A rank-one comparison for the transverse-field Ising model on a graph of six sites and eight bonds

Each site has a spin ½ with Pauli matrices X, Y, Z, and a string is a product of these. Enclose the lowest eigenvalue E₀ of
  (a) H = −Z₁Z₂ − 2Z₁Z₃ − 2Z₂Z₃ − Z₂Z₄ − Z₃Z₅ − 2Z₄Z₅ − 2Z₄Z₆ − Z₅Z₆ − 4X₁ − 4X₂ − 4X₃ − 4X₄ − 4X₅ − 4X₆
  (b) H = Z₁Z₂ + Z₁Z₃ + Z₂Z₃ + Z₂Z₄ + Z₃Z₅ + 2Z₄Z₅ + Z₄Z₆ + Z₅Z₆ − 3X₁ − 4X₂ − 4X₃ − 4X₄ − 4X₅ − 4X₆
  (c) H = Z₁Z₂ + Z₁Z₃ + Z₂Z₃ + Z₂Z₄ + Z₃Z₅ + Z₄Z₅ + Z₄Z₆ + Z₅Z₆ − 3X₁ − 3X₂ − 3X₃ − 3X₄ − 3X₅ − 3X₆

Bounds, including intermediate ones, are rounded outwards (lower ones down, upper ones up). Percentages come from the rounded numbers as printed.

(a) Write H = T + V, with T the field. Flipping all spins changes neither. In the Z basis and in binary order from all up, with the first spin kept up, V = −12, −6, −4, −2, −2, −4, −2, −8, −2, 4, 2, 4, 8, 6, 4, −2, −4, 2, 4, 6, 2, 0, 2, −4, −2, 4, 2, 4, 4, 2, 0, −6. Adding the two minima gives E₀ ≥ −24 − 12 = −36.

By Perron–Frobenius the ground state is even under that flip, and an even excitation of T's ground state φ reverses at least two X's. In the even sector, T's lowest level is −24 and its next is Δ = 2(4 + 4) = 16 higher, so there T ≥ −8 − 16|φ⟩⟨φ|. With D = V + 17.62, this gives H + 25.62 ≥ D − Δ|φ⟩⟨φ|. As D is positive, the right side is nonnegative just when ⟨φ|D⁻¹|φ⟩ ≤ 1/Δ, and φ weights all configurations equally. Counting equal values of V together, 32⟨φ|D⁻¹|φ⟩ is
  1/5.62 + 1/9.62 + 2/11.62 + 4/13.62 + 6/15.62 + 2/17.62 + 6/19.62 + 7/21.62 + 2/23.62 + 1/25.62 ≤ 1.9987 ≤ 32/16,
which proves E₀ ≥ −25.62.

For an upper bound, take these blocks side by side (unnormalized, with Z = 1 on ↑):
  3|↑↑↑⟩ + 2|↑↑↓⟩ + 2|↑↓↑⟩ + 2|↑↓↓⟩ + 2|↓↑↑⟩ + 2|↓↑↓⟩ + 2|↓↓↑⟩ + 3|↓↓↓⟩ on sites 1, 2 and 3, with ⟨X₁⟩ = ⟨X₂⟩ = ⟨X₃⟩ = 20/21, ⟨Z₂⟩ = ⟨Z₃⟩ = 0, ⟨Z₁Z₂⟩ = ⟨Z₁Z₃⟩ = ⟨Z₂Z₃⟩ = 5/21
  3|↑↑↑⟩ + 2|↑↑↓⟩ + 2|↑↓↑⟩ + 2|↑↓↓⟩ + 2|↓↑↑⟩ + 2|↓↑↓⟩ + 2|↓↓↑⟩ + 3|↓↓↓⟩ on sites 4, 5 and 6, with ⟨X₄⟩ = ⟨X₅⟩ = ⟨X₆⟩ = 20/21, ⟨Z₄⟩ = ⟨Z₅⟩ = 0, ⟨Z₄Z₅⟩ = ⟨Z₄Z₆⟩ = ⟨Z₅Z₆⟩ = 5/21
A term's mean is the product of its parts' means in the blocks. This gives ⟨H⟩ = −5/21 − 2·(5/21) − 2·(5/21) − 2·(5/21) − 2·(5/21) − 5/21 − 4·(20/21) − 4·(20/21) − 4·(20/21) − 4·(20/21) − 4·(20/21) − 4·(20/21) = −530/21 ≤ −25.2380.

Hence −25.62 ≤ E₀ ≤ −25.2380, a gap of 31% of the trial energy's depth below the lowest level of the field alone (at −24). Numerically (uncertified) E₀ ≈ −25.4785, so the upper bound has 63% of the slack.

(b) Now V = 9, 5, 1, 1, 1, 1, 1, 5, 3, −1, −1, −1, −5, −5, −1, 3, 3, −1, −5, −5, −1, −1, −1, 3, 1, −3, −3, −3, −3, −3, 1, 5. Adding the two minima gives E₀ ≥ −23 − 5 = −28.

In the even sector, T's lowest level is −23 and its next is Δ = 2(3 + 4) = 14 higher, so there T ≥ −9 − 14|φ⟩⟨φ|. With D = V + 14.73, this gives H + 23.73 ≥ D − Δ|φ⟩⟨φ|. Then 32⟨φ|D⁻¹|φ⟩ is
  4/9.73 + 5/11.73 + 8/13.73 + 7/15.73 + 4/17.73 + 3/19.73 + 1/23.73 ≤ 2.2849 ≤ 32/14,
which proves E₀ ≥ −23.73.

For an upper bound, take these blocks side by side:
  3|↑↑↑⟩ + 4|↑↑↓⟩ + 4|↑↓↑⟩ + 4|↑↓↓⟩ + 4|↓↑↑⟩ + 4|↓↑↓⟩ + 4|↓↓↑⟩ + 3|↓↓↓⟩ on sites 1, 2 and 3, with ⟨X₁⟩ = ⟨X₂⟩ = ⟨X₃⟩ = 56/57, ⟨Z₂⟩ = ⟨Z₃⟩ = 0, ⟨Z₁Z₂⟩ = ⟨Z₁Z₃⟩ = ⟨Z₂Z₃⟩ = −7/57
  4|↑↑↑⟩ + 5|↑↑↓⟩ + 6|↑↓↑⟩ + 6|↑↓↓⟩ + 6|↓↑↑⟩ + 6|↓↑↓⟩ + 5|↓↓↑⟩ + 4|↓↓↓⟩ on sites 4, 5 and 6, with ⟨X₄⟩ = ⟨X₅⟩ = 108/113, ⟨Z₄⟩ = ⟨Z₅⟩ = 0, ⟨X₆⟩ = 112/113, ⟨Z₄Z₅⟩ = −31/113, ⟨Z₄Z₆⟩ = ⟨Z₅Z₆⟩ = −9/113
This gives ⟨H⟩ = −7/57 − 7/57 − 7/57 + 2·(−31/113) − 9/113 − 9/113 − 3·(56/57) − 4·(56/57) − 4·(56/57) − 4·(108/113) − 4·(108/113) − 4·(112/113) ≤ −23.4940.

Hence −23.73 ≤ E₀ ≤ −23.4940, a gap of 48% of the trial energy's depth below the lowest level of the field alone (at −23). Numerically E₀ ≈ −23.6451, so the upper bound has 64% of the slack.

(c) Now V = 8, 4, 2, 2, 2, 2, 0, 4, 2, −2, 0, 0, −4, −4, −2, 2, 2, −2, −4, −4, 0, 0, −2, 2, 0, −4, −2, −2, −2, −2, 0, 4. Adding the two minima gives E₀ ≥ −18 − 4 = −22.

In the even sector, T's lowest level is −18 and its next is Δ = 2(3 + 3) = 12 higher, so there T ≥ −6 − 12|φ⟩⟨φ|. With D = V + 12.61, this gives H + 18.61 ≥ D − Δ|φ⟩⟨φ|. Then 32⟨φ|D⁻¹|φ⟩ is
  5/8.61 + 8/10.61 + 7/12.61 + 8/14.61 + 3/16.61 + 1/20.61 ≤ 2.6666 ≤ 32/12,
which proves E₀ ≥ −18.61.

For an upper bound, take these blocks side by side:
  3|↑↑↑⟩ + 4|↑↑↓⟩ + 4|↑↓↑⟩ + 4|↑↓↓⟩ + 4|↓↑↑⟩ + 4|↓↑↓⟩ + 4|↓↓↑⟩ + 3|↓↓↓⟩ on sites 1, 2 and 3, with ⟨X₁⟩ = ⟨X₂⟩ = ⟨X₃⟩ = 56/57, ⟨Z₂⟩ = ⟨Z₃⟩ = 0, ⟨Z₁Z₂⟩ = ⟨Z₁Z₃⟩ = ⟨Z₂Z₃⟩ = −7/57
  3|↑↑↑⟩ + 4|↑↑↓⟩ + 4|↑↓↑⟩ + 4|↑↓↓⟩ + 4|↓↑↑⟩ + 4|↓↑↓⟩ + 4|↓↓↑⟩ + 3|↓↓↓⟩ on sites 4, 5 and 6, with ⟨X₄⟩ = ⟨X₅⟩ = ⟨X₆⟩ = 56/57, ⟨Z₄⟩ = ⟨Z₅⟩ = 0, ⟨Z₄Z₅⟩ = ⟨Z₄Z₆⟩ = ⟨Z₅Z₆⟩ = −7/57
This gives ⟨H⟩ = −7/57 − 7/57 − 7/57 − 7/57 − 7/57 − 7/57 − 3·(56/57) − 3·(56/57) − 3·(56/57) − 3·(56/57) − 3·(56/57) − 3·(56/57) = −350/19 ≤ −18.4210.

Hence −18.61 ≤ E₀ ≤ −18.4210, a gap of 45% of the trial energy's depth below the lowest level of the field alone (at −18). Numerically E₀ ≈ −18.6005, so the upper bound has 95% of the slack.